Moment hierarchy for the spin-5/2 Heisenberg model on a six-coordinated tetragonal net, J = (1, 0.5)

Spins 5/2 sit on an infinite six-coordinated tetragonal net. Its 3D cell has two sites (A1, A2), and A1(0,0,1) is A1 shifted by (0,0,1) cells. Each cell's six bonds form two symmetry classes:
class 1, J₁ = 1: A1–A1(0,0,1), A2–A2(0,0,1) (making chains)
class 2, J₂ = 0.5: A1–A2, A1–A2(−1,0,−1), A1–A2(0,1,−1), A1–A2(−1,1,1) (making separate nets)
H = Σ J Sᵢ·Sⱼ counts each bond once, with ħ = 1. Bound the ground-state energy per site, e.

Bounds and proved ranges are rounded outwards (lower ends down, upper ends up). Gaps and percentages come from the printed numbers.

Let c₁, c₂ be the means of ⟨S·S⟩ over each class. Then e = c₁ + c₂. Squares give a first bound. Their four-spin terms cancel by S×S = iS, and an unbonded pair is given its extreme S·S.
Let S be A1's spin, and L₁ the sum over A1(0,0,1), A1(0,0,−1) and L₂ the sum over A2, A2(−1,0,−1), A2(0,1,−1), A2(−1,1,1). For U = −10.6 S − 2.5 L₁ − 1.2 L₂ + iS×(L₁ + 0.5 L₂) and V = 26.6 + S·(L₁ + 0.5 L₂),
  0 ≤ U†·U + V² = 1690.71 + 121.4 S·L₁ + 61.19 S·L₂ + 15L₁² + 14.75 L₁·L₂ + 3.6275 L₂².
On average S·L₁ = 2c₁, S·L₂ = 4c₂, L₁² ≤ 30, L₁·L₂ ≤ 50 and L₂² ≤ 110, so 242.8 c₁ + 244.76 c₂ ≥ −3277.235.
Multiplying by 0.004086 gives e ≥ −13.39079 + R, with the remainder R = 0.00792 c₁ − 0.00009 c₂ (rounded away from zero). Since c₁ ≥ −35/4 and c₂ ≤ 25/4, R ≥ −0.06987. So e ≥ −13.4607.

Any state bounds e from above. These repeat a unit along the given cell vectors, perhaps with commuting or disjoint gates on top, so that interval arithmetic can evaluate them on the infinite lattice.
optimized unit | repeated by | e ≤
22 unentangled spins | (1,1,−2) (1,0,3) (1,−1,−3) | −11.0416
22 spins with 66 commuting gates exp(−iθSᶻSᶻ), one a bond, in local axes | (1,1,−2) (1,0,3) (1,−1,−3) | −11.5380
two 6-site and two 5-site clusters | (1,1,−2) (1,0,3) (1,−1,−3) | −11.3471
two 6-site and two 5-site clusters joined by seven 2-site gates | (1,1,−2) (1,0,3) (1,−1,−3) | −11.4289

The matrix ⟨P†Q⟩ over any list of operators is positive semidefinite in every state. A ground state averaged over symmetries keeps its energy, so entries can be equated under translations and 16 point operations, and many vanish or coincide by spin symmetries and time reversal. Optimizing over the remaining entries, or moments, is a semidefinite program, whose dual certificate is verified in interval arithmetic. The list is centred on A1, with 1 included, and reach is the sum of an operator's sites' distances from the centre, in bonds. For example, with A1, A1(0,0,1), A2 as sites 0 to 2, the matrix's real part, summed over components, includes
P \ Q | S₀ | S₁ | S₂ | iS₀×S₁ | iS₀×S₂
S₀ | 35/4 | c₁ | c₂ | −c₁ | −c₂
S₁ | c₁ | 35/4 | ⟨S₁·S₂⟩ | c₁ | 0
S₂ | c₂ | ⟨S₁·S₂⟩ | 35/4 | 0 | c₂
iS₀×S₁ | −c₁ | c₁ | 0 | 1225/16 − c₁ − ⟨(S₀·S₁)²⟩ | (35/4)⟨S₁·S₂⟩ − Re⟨(S₀·S₁)(S₀·S₂)⟩
iS₀×S₂ | −c₂ | 0 | c₂ | (35/4)⟨S₁·S₂⟩ − Re⟨(S₀·S₁)(S₀·S₂)⟩ | 1225/16 − c₂ − ⟨(S₀·S₂)²⟩

rung | operators added (how many) | moments | e ≥ | relative gap to −11.5380 | uncertified c₁, c₂ | seconds
1 | Sᵢ to reach 1 (7) | 7 | −17.5001 | 52% | −8.75, −8.75 | <0.1
2 | Sᵢ to reach 3 (87) | 89 | −15.8034 | 37% | −8.15, −7.65 | <0.1
3 | Sᵢ·Sⱼ on bonds to reach 3 (36) | 160 | −15.8034 | 37% | −8.15, −7.65 | 0.1
4 | Sᵢ×Sⱼ on bonds to reach 3 (36) | 285 | −12.0822 | 4.7% | −6.46, −5.63 | 0.2
5 | rank-2 SᵢSⱼ on bonds to reach 3 (36) | 285 | −12.0822 | 4.7% | −6.46, −5.63 | 0.2
6 | products of spins two steps apart to reach 2 (111) | 787 | −12.0024 | 4.0% | −6.43, −5.57 | 0.8
7 | three-spin products to reach 2 (60) | 1022 | −11.9965 | 4.0% | −6.42, −5.58 | 1
8 | Sᵢ to reach 4 (193); Sᵢ·Sⱼ on bonds to reach 7 (364); Sᵢ×Sⱼ on bonds to reach 6 (158); rank-2 SᵢSⱼ on bonds to reach 6 (158) | 4396 | −11.9489 | 3.6% | −6.40, −5.55 | 51
Rank 2 is the symmetric traceless part of the tensor product, and pairs two steps apart get all three products. Three-spin products live on connected triples, as Sᵢ(Sⱼ·Sₖ) and Sᵢ·(Sⱼ×Sₖ). The levels of a two-arm star require 2c₁ ≥ −15, but rungs 1, 2 and 3 have −17.50, −16.30 and −16.30. Rung 4 has −12.92.

Starting from rung 7's −11.9965, each group of operators is either dropped or extended by one shell, and the extensions' gains were used to choose rung 8:
operators | e ≥ if dropped | next reach (how many) | moments | e ≥ if extended
Sᵢ | −12.3173 | 4 (193) | 1815 | −11.9688
Sᵢ·Sⱼ on bonds | −12.0232 | 5 (138) | 1536 | −11.9955
Sᵢ×Sⱼ on bonds | −12.1050 | 5 (138) | 2035 | −11.9645
rank-2 SᵢSⱼ on bonds | −11.9965 | 5 (138) | 2549 | −11.9965
products of spins two steps apart | −12.0535 | not run | – | –
three-spin products | −12.0024 | 3 (180) | 2095 | −11.9807
Dropping Sᵢ costs most, 0.3208 or 70% of that rung's gap. Of the extensions that were run, that of Sᵢ×Sⱼ on bonds gains most, 0.032 or 7.0% of that rung's gap. Adding Sᵢ×Sⱼ on bonds gained 3.7212 at first, but only 0.1085 of that is lost by dropping them now.

Rung 8 raises the −13.4607 worked out above to −11.9489, with a separate certificate that isn't printed. So −11.9489 ≤ e ≤ −11.5380, which is 0.4964 to 0.9073 below the unentangled state's −11.0416. Minimizing and maximizing a mean under rung 7 and e ≤ −11.5380 bounds it too.
symmetry-averaged mean | rung 8, uncertified | best trial state | proved range
c₁ | −6.396 | −6.432 | −7.067 to −5.230
c₂ | −5.553 | −5.106 | −6.308 to −4.471
S·S on A1–A2(−1,0,0) (2 steps) | 3.901 | not run | 3.131 to 4.365
S·S on A1–A1(0,0,2) (2 steps) | 4.551 | not run | 1.209 to 6.169
S·S on A1–A2(−1,0,1) (3 steps) | −1.973 | not run | −4.193 to 0.539
S·S on A1–A1(1,0,0) (3 steps) | −1.081 | not run | −2.111 to −0.054 (valid, but the solve stopped short)
S·S on A1–A2(−2,0,0) (4 steps) | 3.753 | not run | not run

At other values of J₂, rung 7 and a state with commuting gates, its repeating unit and angles chosen afresh for each row, give these bounds, beside the rung's uncertified means:
J₂ | e ≥ | e ≤ | relative gap | c₁ | c₂ | S·S on A1–A2(−1,0,0)
−0.1 | −7.9660 | −7.7085 | 3.3% | −7.16 | 4.03 | −3.75
0.1 | −7.9767 | −7.7157 | 3.4% | −7.15 | −4.13 | 3.73
0.3 | −9.8530 | −9.4161 | 4.6% | −6.79 | −5.10 | 3.97
0.7 | −14.2904 | −13.5969 | 5.1% | −6.07 | −5.87 | 3.83
0.9 | −16.6797 | −15.6801 | 6.4% | −5.77 | −6.06 | 3.75
1.3 | −21.6307 | −20.1837 | 7.2% | −5.28 | −6.29 | 3.62